Sums of squares for the gap of a 6-state chain with a matrix-product ground state

On an infinite chain with the states |0⟩, |1⟩, |2⟩, |3⟩, |4⟩, |5⟩, Ω has amplitudes ⋯A(s₁)A(s₂)⋯, where
A(0) = [[0,0,1], [0,0,0], [0,0,0]]
A(1) = [[1,0,0], [0,0,0], [0,0,1]]
A(2) = [[0,1,0], [0,0,1], [0,0,0]]
A(3) = [[0,0,0], [0,0,0], [2,0,0]]
A(4) = [[0,0,0], [1,0,0], [0,0,0]]
A(5) = [[0,2,0], [0,0,−1], [0,0,0]]
In H = Σhᵢ, each h projects 2 adjacent sites on the kernel of their density matrix in Ω. Bound the bulk gap Δ.

All bounds are rounded outwards (lower ones down, upper ones up). The percentage width comes from the printed bounds, as does the percentage after “at least”, which is rounded down.

The entries of A(s₁)A(s₂) give the 2-site states that occur in Ω:
(1,1): 2|03⟩ + |11⟩ + |24⟩ + 2|54⟩
(1,2): |12⟩ + 2|15⟩
(1,3): |01⟩ + |10⟩ + |22⟩ − |25⟩ + 2|52⟩ − 2|55⟩
(2,1): 2|23⟩ + |41⟩ − 2|53⟩
(2,2): |42⟩ + 2|45⟩
(2,3): |21⟩ + |40⟩ − |51⟩
(3,1): 2|13⟩ + 2|31⟩
(3,2): 2|32⟩ + 4|35⟩
(3,3): |11⟩ + 2|30⟩
They span 9 of 36 dimensions. Products of length 2 span all 3×3 matrices and 3 sites have exactly 9 zero-energy states. So on any longer stretch those differ only by their end indices, and Ω is the infinite chain's only one. The range of h, split into the parts P that it does not mix, is the orthogonal complement, spanned by these orthogonal vectors (squared norms in brackets):
P₁: φ₁ = |00⟩ (1); φ₂ = |02⟩ (1); φ₃ = |04⟩ (1); φ₄ = |05⟩ (1); φ₅ = |14⟩ (1); φ₆ = |20⟩ (1); φ₇ = |33⟩ (1); φ₈ = |34⟩ (1); φ₉ = |43⟩ (1); φ₁₀ = |44⟩ (1); φ₁₁ = |50⟩ (1)
P₂: φ₁₂ = |01⟩ − |10⟩ (2); φ₁₃ = |22⟩ + |25⟩ (2); φ₁₄ = |52⟩ + |55⟩ (2); φ₁₅ = |01⟩ + |10⟩ − |22⟩ + |25⟩ (4); φ₁₆ = |01⟩ + |10⟩ + |22⟩ − |25⟩ − |52⟩ + |55⟩ (6)
P₃: φ₁₇ = |03⟩ − |54⟩ (2); φ₁₈ = 2|11⟩ − 2|24⟩ − |30⟩ (9); φ₁₉ = 9|03⟩ − 16|11⟩ − 20|24⟩ + 8|30⟩ + 9|54⟩ (882)
P₄: φ₂₀ = 2|12⟩ − |15⟩ (5)
P₅: φ₂₁ = |13⟩ − |31⟩ (2)
P₆: φ₂₂ = |21⟩ − |40⟩ (2); φ₂₃ = |21⟩ + |40⟩ + 2|51⟩ (6)
P₇: φ₂₄ = |23⟩ + |53⟩ (2); φ₂₅ = |23⟩ − 4|41⟩ − |53⟩ (18)
P₈: φ₂₆ = 2|32⟩ − |35⟩ (5)
P₉: φ₂₇ = 2|42⟩ − |45⟩ (5)

The transfer map E(X) = ΣA(s)XA(s)ᵀ is [[1,5,1], [1,0,2], [4,0,1]] on X₁₁,X₂₂,X₃₃, [[0,−1], [0,0]] on X₁₂,X₂₃ (likewise transposed) and 1 on X₁₃ (likewise transposed). From x⁴(x − 1)²(x − 5)(x² + 3x + 7) = 0 its top eigenvalue is λ = 5, with left eigenvector L = diag(4, 4, 3) and right R = diag(5, 3, 5). The next in modulus is 2.646e^(±0.69πi), so the correlation length is 1.57.

Upper bound. Superpose, with phases zˣ = e^(ikx), the states in which site x has B in place of A, where B(0) = 0, B(1) = e₁₁ − e₃₃, B(2) = −3e₂₃, B(3) = 0, B(4) = −e₂₁, B(5) = 3e₂₃ in matrix units eᵢⱼ. A term of H feels only the copies with B under it, and each φ with N ≠ 0 contributes:
φ | N = ⟨φ|BA + zAB⟩ | tr(N†LNR)/‖φ‖²
φ₁₂ | (−1−z)e₁₃ | 20 + 20 cos k
φ₁₅ | (1+5z)e₁₃ | 130 + 50 cos k
φ₁₆ | (1+5z)e₁₃ | 260/3 + (100/3) cos k
φ₁₇ | 2ze₁₁ | 40
φ₁₈ | (2+4z)e₁₁ + (−2−2z)e₃₃ | 520/9 + (440/9) cos k
φ₁₉ | (−16−14z)e₁₁ + (16+16z)e₃₃ | 8360/441 + (8320/441) cos k
φ₂₁ | (−2−2z)e₃₁ | 60 + 60 cos k
φ₂₂ | (−2−z)e₂₃ | 50 + 40 cos k
φ₂₃ | (2+z)e₂₃ | 50/3 + (40/3) cos k
φ₂₅ | (−8−4z)e₂₁ | 800/9 + (640/9) cos k
The sum 250910/441 + (156790/441) cos k, over λ²tr(LR) = 1175, is the energy per site: 1643/4935 at k = 2π/3. Less their component −27/47 along Ω, copies 0,1,2,3 sites apart overlap by 1.44, −0.215, −0.399, 0.300, and the Fourier sum of all overlaps is the squared norm per site, 8276/2867. So Δ ≤ 0.116. The single mode Σₓe^(ikx)(Oₓ − ⟨O⟩)Ω with O = |3⟩⟨3| and k = 2π/3 gives 0.380. Optimizing B on 1, 2 sites (45, 270 parameters, 0.2 s) gives Δ ≤ 0.108, 0.0925 at k = 17π/24.

Lower bounds. Let εₘ be the least nonzero level of m consecutive terms with open ends. Terms more than 1 apart commute, so their products are ≥ 0, and ‖h‖ ≤ 1. Squaring the block and adding its translates, as Knabe did, then gives Δ ≥ (mεₘ − 1)/(m − 1), which no length below makes positive. More flexibly, a semidefinite program makes Σᵢⱼhᵢhⱼ/(m − |i − j|) − γΣhᵢ/m + Y⊗1 − 1⊗Y ≥ 0 on the block, where Y acts on the excited states of m − 1 terms, within each class of strings that they connect. Over all translates Y cancels and only distant products are missing, so H² ≥ γH and Δ ≥ γ.
m | largest matrix | εₘ ≥ | unknowns in Y | γ | seconds
2 | 19 | 0.1169 | 42 | fails (≈ −0.30) | 0.09
3 | 85 | 0.1111 | 993 | 0.0370 | 2
4 | 343 | 0.1096 | – | not run | 0.5

What mattered at m = 3. Each version of that inequality is limited by a worst block state (uncertified), whose products at distance 0, 1, … add up to about the best γ, in units of its energy. With Y = 0 it has 9, 54, 37% of its energy on successive terms, whereas Y forces equal shares.
version | % of its energy in the leading parts of h | products by distance | γ
Y = 0 | P₂: 63, P₃: 25, P₅: 11, P₁: 1, the rest: <1 | 1.000, −1.358, 0.097 | none
no products beyond distance 1 | P₂: 46, P₃: 25, P₆: 12, P₇: 9, the rest: 8 | 1.000, −1.220 | none
full | P₂: 47, P₃: 27, P₆: 9, P₇: 9, the rest: 8 | 1.0000, −1.0651, 0.1021 | 0.0370
The best trial state puts 1, 42, 31, ≈0, 9, 10, 7, ≈0, ≈0% of its energy in P₁, P₂, P₃, P₄, P₅, P₆, P₇, P₈, P₉.

So 0.0370 ≤ Δ ≤ 0.0925, a width of 60% of the upper bound. The level ε₄ exceeds Δ by at least 18%. A ring of 5 sites has gap 0.110 (uncertified), but these bounds are for the infinite chain.